The Neumann gap of a polyomino of 21 squares

· · · A B ·
· C D E F ·
· G H I J K
· L M N O P
Q R S · · T
U · · · · ·

With ∂ψ/∂n = 0 on the boundary of these 21 unit squares, the continuum −∇² has λ₁ = 0. Bound λ₂. How good are the upper bounds from its area and moments?

Bounds are rounded outwards (lower ones down, upper ones up). Widths and ratios come from the printed bounds.

Let m be the mean of ψ on a square. Over adjacent pairs, Σ(m − m′)² ≤ ∫|∇ψ|², and the variance within the squares is at most ∫|∇ψ|²/π². Adding the variances between and within them gives 1/λ₂ ≤ 1/a + 1/π², where a is the gap of the squares' graph Laplacian.

Dropping BF, CG, EI, FJ, LM, MN, NO, OP and RS leaves a tree. Join every pair of squares by its path. By Cauchy–Schwarz, 21/a is at most the largest total length of the paths through one link.

link | smaller side | sizes | each side's summed distances to it | total length
HI | IJKNOPT | 7, 14 | 13, 33 | 7×14 + 14×13 + 7×33 = 511
DH | ABCDEF | 6, 15 | 9, 38 | 6×15 + 15×9 + 6×38 = 453
IJ | JKOPT | 5, 16 | 7, 48 | 5×16 + 16×7 + 5×48 = 432
GH | GLQRU | 5, 16 | 10, 38 | 5×16 + 16×10 + 5×38 = 430
GL | LQRU | 4, 17 | 6, 54 | 4×17 + 17×6 + 4×54 = 386
DE | ABEF | 4, 17 | 4, 54 | 4×17 + 17×4 + 4×54 = 352
LR | QRU | 3, 18 | 3, 71 | 3×18 + 18×3 + 3×71 = 321
JK | KPT | 3, 18 | 3, 65 | 3×18 + 18×3 + 3×65 = 303
QR | QU | 2, 19 | 1, 89 | 2×19 + 19×1 + 2×89 = 235
KP | PT | 2, 19 | 1, 83 | 2×19 + 19×1 + 2×83 = 223
AE | AB | 2, 19 | 1, 72 | 2×19 + 19×1 + 2×72 = 201
HM | MS | 2, 19 | 1, 50 | 2×19 + 19×1 + 2×50 = 157
QU | U | 1, 20 | 0, 108 | 20 + 108 = 128
PT | T | 1, 20 | 0, 102 | 20 + 102 = 122
AB | B | 1, 20 | 0, 91 | 20 + 91 = 111
EF | F | 1, 20 | 0, 74 | 20 + 74 = 94
JO | O | 1, 20 | 0, 70 | 20 + 70 = 90
MS | S | 1, 20 | 0, 69 | 20 + 69 = 89
CD | C | 1, 20 | 0, 61 | 20 + 61 = 81
IN | N | 1, 20 | 0, 59 | 20 + 59 = 79

So a ≥ 3/73 and λ₂ ≥ 0.0409. The full Laplacian has the diagonal (2, 2, 2, 3, 4, 3, 3, 4, 4, 4, 2, 3, 4, 3, 3, 3, 2, 3, 2, 1, 1). With 0.171 taken off it, the pivots are 1.83, 1.28, 1.83, 2.28, 2.61, 1.27, 2.12, 2.47, 2.45, 2.00, 1.33, 2.04, 2.11, 0.758, −2.70, 4.35, 1.83, 2.01, 1.39, 0.361, 0.0031. Only O's is negative, so a > 0.171 and λ₂ ≥ 0.168. From above, try a bilinear ψ with these corner values:

  ·   ·   ·  −7  −7  −8   ·
  ·   2   0  −4  −7  −8   ·
  ·   3   1  −2  −6  −9 −11
  ·   7   5   0  −5  −9 −11
 19  14   9   4  −5 −11 −12
 20  18  11   9   · −13 −13
 22  22   ·   ·   ·   ·   ·

Summed from A to U, ∫|∇ψ|² = (36 + 6 + 30 + 88 + 88 + 28 + 120 + 154 + 136 + 76 + 24 + 264 + 246 + 334 + 160 + 28 + 120 + 274 + 156 + 16 + 64)/6 = 408, ∫ψ² = (1422 + 2028 + 96 + 100 + 856 + 2038 + 636 + 112 + 448 + 1930 + 3612 + 2886 + 852 + 244 + 2104 + 4174 + 11400 + 6220 + 2526 + 5410 + 15160)/36 = 10709/6 and ∫ψ = −1/2. Without its mean, ψ gives λ₂ ≤ 0.229. On triangles of diameter h, Crouzeix–Raviart elements with Liu's correction, and conforming linear ones, give these lower and upper bounds:

h | edges | lower | upper | width/upper | time
1 | 139 | 0.189 | 0.229 | 17% | 10 ms
1/2 | 530 | 0.199 | 0.215 | 7.4% | 20 ms
1/4 | 2068 | 0.2038 | 0.2097 | 2.8% | 50 ms
1/8 | 8168 | 0.2054 | 0.2078 | 1.2% | 0.4 s (also bounding λ₃ to λ₆)

From the picture's lower left corner, the centroid is (131/42, 131/42), the variances of x and y are 4427/1764 and 3419/1764, and their covariance is 293/441. So 3x + 2y, less its mean, gives λ₂ ≤ 0.340, which is 1.6 times the table's 0.2078. The disc of equal area (Szegő–Weinberger) gives 1.8412²π/21 ≤ 0.508, or 2.4 times.